Positive kernels for the spin-3/2 chain with Heisenberg couplings 1/r³, short-range Ising bonds and single-ion anisotropy

Each site n ∈ ℤ has a spin Sₙ of length 3/2 (ħ = 1), and

H = Σₙ Σᵣ J(r) Sₙ·Sₙ₊ᵣ + Σₙ [SᶻₙSᶻₙ₊₁ + (Sᶻₙ)²],

with J(r) = 1/r³ for every r ≥ 1. Bound the ground-state energy per site, e, with no cut-off on the range.

Bounds are rounded outwards (lower ones down, upper ones up), and each term of a lower bound, such as the self-energy, is rounded down. Gaps and percentages come from the printed numbers.

For a block of ℓ adjacent spins with total spin T, let Q(ℓ) = T² ≥ 0. Summed over positions, it holds each pair at distance r < ℓ with weight 2(ℓ − r), and each Sₙ² with weight ℓ. Since J = 1, 1/8, 1/27, 1/64, 1/125, 1/216, … is convex, the numbers a(ℓ) = [J(ℓ − 1) − 2J(ℓ) + J(ℓ + 1)]/2 are positive: a(4) ≈ 0.00689, a(5) ≈ 0.00213, a(6) ≈ 0.000828, a(7) ≈ 0.000376, …. Per site, the sum of a(ℓ)Q(ℓ) over ℓ ≥ 4 is ½G(0) Sₙ² + Σᵣ G(r) Sₙ·Sₙ₊ᵣ, where G equals J for r ≥ 3 and continues inwards along a straight line, G(2) = 101/1728, G(1) = 23/288 and G(0) = 175/1728. G is called a positive kernel because this operator is nonnegative. Odd blocks have half-integer spin and Q ≥ 3/4, so it is even at least (3/4)[a(5) + a(7) + …] ≥ 0.0020.

Taking that operator out of H leaves J − G = 265/288 at r = 1 and 115/1728 at r = 2, the short-range terms, and the self-energy −(175/3456) Sₙ² = −875/4608. Apart from that constant, this is the sum of the translates of

K = (265/576) (S₁·S₂ + S₂·S₃) + (115/1728) S₁·S₃ + (1/2) (Sᶻ₁Sᶻ₂ + Sᶻ₂Sᶻ₃) + (1/3) [(Sᶻ₁)² + (Sᶻ₂)² + (Sᶻ₃)²],

and so at least K's lowest level per site. The sectors of K begin at −2.401 for total Sᶻ = ±½ (12 states), −2.4375 for ±3/2 (10), −0.377 for ±5/2 (6), 2.680 for ±7/2 (3) and 5161/768 ≈ 6.720 for ±9/2 (1). So e ≥ −2.4375 − 0.1899 + 0.002 = −2.6254.

A matrix-product state of bond dimension 24, with blocks of over 49 spins bounded piecewise by Cauchy–Schwarz, gives e ≤ −2.471. It has ⟨Q(4)⟩ = 2.69, ⟨Q(5)⟩ = 4.65, ⟨Q(6)⟩ = 3.31, ⟨Q(7)⟩ = 5.21 and ⟨Q(12)⟩ = 5.05. Its Σ a(ℓ)[⟨Q(ℓ)⟩ − min Q(ℓ)] over 4 ≤ ℓ ≤ 49 is 0.034, which is 22% of the gap from −2.471 down to −2.6254.

Using only blocks with ℓ ≥ 6 gives G(0), …, G(4) ≈ 0.02485, 0.0215, 0.0181, 0.0147, 0.01137, so J − G ≈ 0.9785, 0.1069, 0.0223, 0.0043. Sharing each remaining term unevenly among its copies on five spins gives

K = 0.14 S₁·S₂ + 0.34925 S₂·S₃ + 0.34925 S₃·S₄ + 0.14 S₄·S₅ − 0.005 S₁·S₃ + 0.1169 S₂·S₄ − 0.005 S₃·S₅ + 0.01115 S₁·S₄ + 0.01115 S₂·S₅ + 0.0043 S₁·S₅ + 0.125 Sᶻ₁Sᶻ₂ + 0.375 Sᶻ₂Sᶻ₃ + 0.375 Sᶻ₃Sᶻ₄ + 0.125 Sᶻ₄Sᶻ₅ + 0.135 (Sᶻ₁)² + 0.185 (Sᶻ₂)² + 0.36 (Sᶻ₃)² + 0.185 (Sᶻ₄)² + 0.135 (Sᶻ₅)².

The lowest sectors of K begin at −2.459 for total Sᶻ = ±½, −2.4619 for ±3/2, −1.806 for ±5/2 and −1.073 for ±7/2. So e ≥ −2.4619 − 0.0466 (self-energy) + 0.0004 (odd blocks) − 0.0003 (rounding of the couplings) = −2.5084.

Below, couplings that fit in a cluster are bounded by minimizing over density matrices with equal left and right marginals. The longer ones are each set to their least value, −3.75 J(r), or absorbed in a kernel that equals J at those distances. It is the straight line, or an optimized one that may hold any squares of weighted sums of 25 adjacent spins and reweight the odd blocks. A gap is the distance to −2.471 as a fraction of that bound's depth below the infinite-temperature energy of 1.25.

spins | ΣJ beyond the cluster | bond by bond | gap | straight line | gap | optimized | gap | its time
3 | 0.077 | −2.821 | 9.4% | −2.614 | 3.8% | −2.605 | 3.6% | 0.3 s
4 | 0.040 | −2.787 | 8.5% | −2.608 | 3.7% | −2.599 | 3.4% | 0.8 s
5 | 0.024 | −2.582 | 3.0% | −2.506 | 0.94% | −2.504 | 0.89% | 26 s

Altogether −2.504 ≤ e ≤ −2.471. The lower bound comes from the table's optimized entry for five spins, by a separate certificate that is not printed. On five spins the optimized kernel leaves a gap of 0.033, 3.4 times smaller than the 0.111 from bounding far bonds one by one. The kernels there, and the uncertified means of Sₙ·Sₙ₊ᵣ, are:

r | J | straight-line G | optimized G | mean with the optimized G | in the trial state
0 | – | 0.0249 | 0.0203 | – | –
1 | 1.0 | 0.0215 | 0.0184 | −2.834 | −2.777
2 | 0.13 | 0.0181 | 0.0158 | 2.029 | 1.993
3 | 0.037 | 0.0147 | 0.0134 | −1.968 | −1.807
4 | 0.016 | 0.0114 | 0.0109 | 2.010 | 1.695